Six particles with a linear potential: the lowest level of each permutation symmetry

Six particles of equal mass move in the three-dimensional continuum at zero total momentum, with H = Σpᵢ²/2m + Σv(rᵢⱼ) over 15 pairs and v(r) = r. Units are ħ = m = 1. Functions of their positions are sorted by Young diagrams, from the symmetric [6] to the antisymmetric [1,1,1,1,1,1]. Bound the bottom E of the spectrum for each diagram. Which orderings follow?

Bounds and ranges are rounded outwards (lower ends down, upper ends up). Gaps come from the printed numbers.

Pairs. At zero total momentum H is the sum over pairs of ap² + v with a = 2/6 (Hall–Post), so an even pair is above that operator's lowest even level, and an odd pair above its lowest odd one. These are at least 1.621 and 2.330. On average, even pairs outnumber odd ones by the diagram's content, Σ(column − row).
Stars. H is also half the sum, over each choice of a central particle, of the others moving independently around it in ap² + v with a = 1/5 (Lévy-Leblond). They must fill its levels as if each column of the diagram were one kind of fermion. Let Fₙ be the sum of the lowest n states; labels such as 1p count the levels within a partial wave. A column of length n then contributes [(6 − n)Fₙ + nFₙ₋₁]/2. The lowest states are at or above 1.367 (1s), 1.965 (1p ×3) and 2.390 (2s).
diagram | content | even, odd pairs | pairs: E ≥
[6] | 15 | 15, 0 | 24.31
[5,1] | 9 | 12, 3 | 26.44
[4,2] | 5 | 10, 5 | 27.86
[4,1,1] | 3 | 9, 6 | 28.56
[3,3] | 3 | 9, 6 | 28.56
[3,2,1] | 0 | 7.5, 7.5 | 29.63
[3,1,1,1] | −3 | 6, 9 | 30.69
[2,2,2] | −3 | 6, 9 | 30.69
[2,2,1,1] | −5 | 5, 10 | 31.40
[2,1,1,1,1] | −9 | 3, 12 | 32.82
[1,1,1,1,1,1] | −15 | 0, 15 | 34.95
Stars beat pairs for none of these; for [1,1,1,1,1,1] they give 3 F₅ ≥ 28.95.

Upper bounds come from one determinant for each column, a product that has exactly that symmetry because the columns fill nested sets of oscillator orbitals, the lowest being exp(−r²/2s), filled in the order x, y, z, xx, xy, xz, yy, …. With Q quanta, their internal kinetic energy is (Q + 7.5)/2s, and their potential energy is a sum of Talmi integrals Iₖ, the means of v in the densities r²ᵏ exp(−r²/2s). As v is concave in r², any tangent α + λr² lies above it, and that solvable problem bounds E from the same side (envelope theory). The gap to the best lower bound is relative to the trial state's kinetic energy.
diagram | Q | ⟨V⟩ | s | E ≤ | envelope: E ≤ | gap
[6] | 0 | 15I₀ | 0.461 | 24.39 | 25.76 | 0.98%
[5,1] | 1 | 12I₀ + 3I₁ | 0.48 | 26.55 | 28.00 | 1.2%
[4,2] | 2 | (39/4)I₀ + (9/2)I₁ + (3/4)I₂ | 0.498 | 28.63 | 30.16 | 8.1%
[4,1,1] | 2 | 9I₀ + 6I₁ | 0.497 | 28.69 | 30.16 | 1.4%
[3,3] | 3 | (33/4)I₀ + (9/2)I₁ + (9/4)I₂ | 0.514 | 30.64 | 32.24 | 20%
[3,2,1] | 3 | 7I₀ + 7I₁ + I₂ | 0.513 | 30.74 | 32.24 | 11%
[3,1,1,1] | 3 | 6I₀ + 9I₁ | 0.511 | 30.81 | 32.24 | 1.2%
[2,2,2] | 4 | 5I₀ + 8I₁ + 2I₂ | 0.526 | 32.77 | 34.25 | 19%
[2,2,1,1] | 4 | (17/4)I₀ + (19/2)I₁ + (5/4)I₂ | 0.526 | 32.83 | 34.25 | 13%
[2,1,1,1,1] | 5 | (23/8)I₀ + (95/8)I₁ − (19/8)I₂ + (21/8)I₃ | 0.541 | 34.69 | 36.21 | 16%
[1,1,1,1,1,1] | 7 | (29/2)I₁ − 5I₂ + (11/2)I₃ | 0.565 | 38.49 | 39.98 | 28%

What follows. The bounds order 46 of the 55 pairs of diagrams, through chains of these steps: [6] is below [5,1]; [5,1] is below [4,2], [4,1,1] and [3,3]; [4,2] and [4,1,1] are below [3,2,1], [3,1,1,1] and [2,2,2]; [3,3] is below [3,1,1,1] and [2,2,2]; [3,2,1] and [3,1,1,1] are below [2,2,1,1] and [2,1,1,1,1]; [2,2,2] is below [2,1,1,1,1]; and more. The step from [6] to [5,1] costs between 2.05 and 2.24.